Quantum Max Cut on a square gyrobicupola, with weights

On 16 qubits, hᵢⱼ = (1 − SWAPᵢⱼ)/2 projects on a singlet. Bound the top eigenvalue λ of Σ w hᵢⱼ over the 32 edges:
w = 3 on 1–9, 2–13, 3–10, 4–14, 5–11, 6–15, 7–12, 8–16
w = 2 on 1–2, 1–8, 1–16, 2–3, 2–9, 3–4, 3–13, 4–5, 4–10, 5–6, 5–14, 6–7, 6–11, 7–8, 7–15, 8–12
w = 1 on 9–10, 9–12, 10–11, 11–12, 13–14, 13–16, 14–15, 15–16

Bounds are rounded outwards (lower ones down, upper ones up). Percentages come from the printed bounds, and the share of λ that the matching achieves is rounded down.

Any state's score bounds λ from below. A maximum cut, {1,2,5,6,10,12,14,16} | {3,4,7,8,9,11,13,15}, misses 1–2, 1–16, 3–4, 3–13, 5–6, 5–14, 7–8, 7–15, and scores 48/2 as a product state. Singlets on the matching 1–9, 2–13, 3–10, 4–14, 5–11, 6–15, 7–12, 8–16 leave 1/4 on the other edges, and score 24 + 40/4 = 34.

From above, a star of d edges has Σh ≤ (d+1)/2, so the positive parts of 2⟨h⟩ − 1 form a fractional matching. Its dual, yᵢ + yⱼ ≥ w with y = 3 on {6,7}, 2 on {1,4,8,10,11,13} and 1 on {2,3,5,9,14,16} (0 elsewhere), gives λ ≤ (64 + 24)/2 = 44.

Squares of Hermitian operators are nonnegative, and expand by h² = h and {hᵢⱼ, hᵢₖ} = (hᵢⱼ + hᵢₖ − hⱼₖ)/2. Images are under the 8 symmetries generated by (1 2 3 4 5 6 7 8)(9 13 10 14 11 15 12 16).
  (3 − 2h₁,₉ − (h₉,₁₀ + h₉,₁₂))² = 9 − 6h₁,₉ − 3.5(h₉,₁₀ + h₉,₁₂) − (h₁,₁₀ + h₁,₁₂) − 0.5h₁₀,₁₂, weight 3, 8 images
  (10 − 8h₁,₉ − 3(h₉,₁₀ + h₉,₁₂))² = 100 − 72h₁,₉ − 34.5(h₉,₁₀ + h₉,₁₂) − 12(h₁,₁₀ + h₁,₁₂) − 4.5h₁₀,₁₂, weight 1, 8 images
  (3 − 2(h₁,₂ + h₁,₉ + h₂,₉))² = 9 − 6(h₁,₂ + h₁,₉ + h₂,₉), weight 30, 8 images
The weighted sum is ≥ 0, with constant 8×3×9 + 8×100 + 8×30×9 = 3176. Dropping non-edges, each coefficient of −h should reach 90w:
  8 edges like 1–2: 30×6 = 180
  8 edges like 1–9: 3×6 + 72 + 30×6 = 270
  8 edges like 1–16: 30×6 = 180
  8 edges like 9–10: 2×3×3.5 + 2×34.5 = 90
So λ ≤ 3176/90 < 35.2889.

Diagonalization certifies 34.3143 ≤ λ ≤ 34.3144. Measured from the lower end, the stars are 28% off and these squares 2.8%. At level k of a hierarchy, a semidefinite program finds the best sum of squares of degree-k polynomials in Paulis or swaps:
  Pauli level 1 (16 moments): λ ≤ 43.8404, 28% off
  swap level 1 (710 moments, 0.5 s): λ ≤ 34.5999, 0.83% off
  Pauli level 2 (710 moments, 2 s): λ ≤ 34.3695, 0.16% off

Uncertified ⟨h⟩ at swap level 1 (in brackets, the top eigenstate), for one edge of each symmetry class: 0.32 (0.26) on 1–2, 0.90 (0.98) on 1–9, 0.27 (0.25) on 1–16, 0.43 (0.33) on 9–10.

Total spin 8 scores 0. For each lower total spin S, the top eigenvalue, and its bound from swap level 1 with ⟨hS²⟩ = S(S+1)⟨h⟩ imposed:
  S = 7, irrep [15,1], dimension 16 − 1 = 15: x/2 ≈ 6.562, where x² − 18x + 64 = 0; bound 7.376
  S = 6, irrep [14,2], dimension 120 − 16 = 104: 12.904; bound 14.384
  S = 5, irrep [13,3], dimension 560 − 120 = 440: 18.869; bound 20.470
  S = 4, irrep [12,4], dimension 1820 − 560 = 1260: 23.919; bound 25.432
  S = 3, irrep [11,5], dimension 4368 − 1820 = 2548: 27.536; bound 29.340
  S = 2, irrep [10,6], dimension 8008 − 4368 = 3640: 30.515; bound 32.239
  S = 1, irrep [9,7], dimension 11440 − 8008 = 3432: 32.583; bound 34.004
  S = 0, irrep [8,8], dimension 12870 − 11440 = 1430: 34.314; bound 34.594
Only S = 0 has a bound reaching λ.

By the printed squares alone, the matching achieves 34/35.2889 ≥ 96.3% of λ.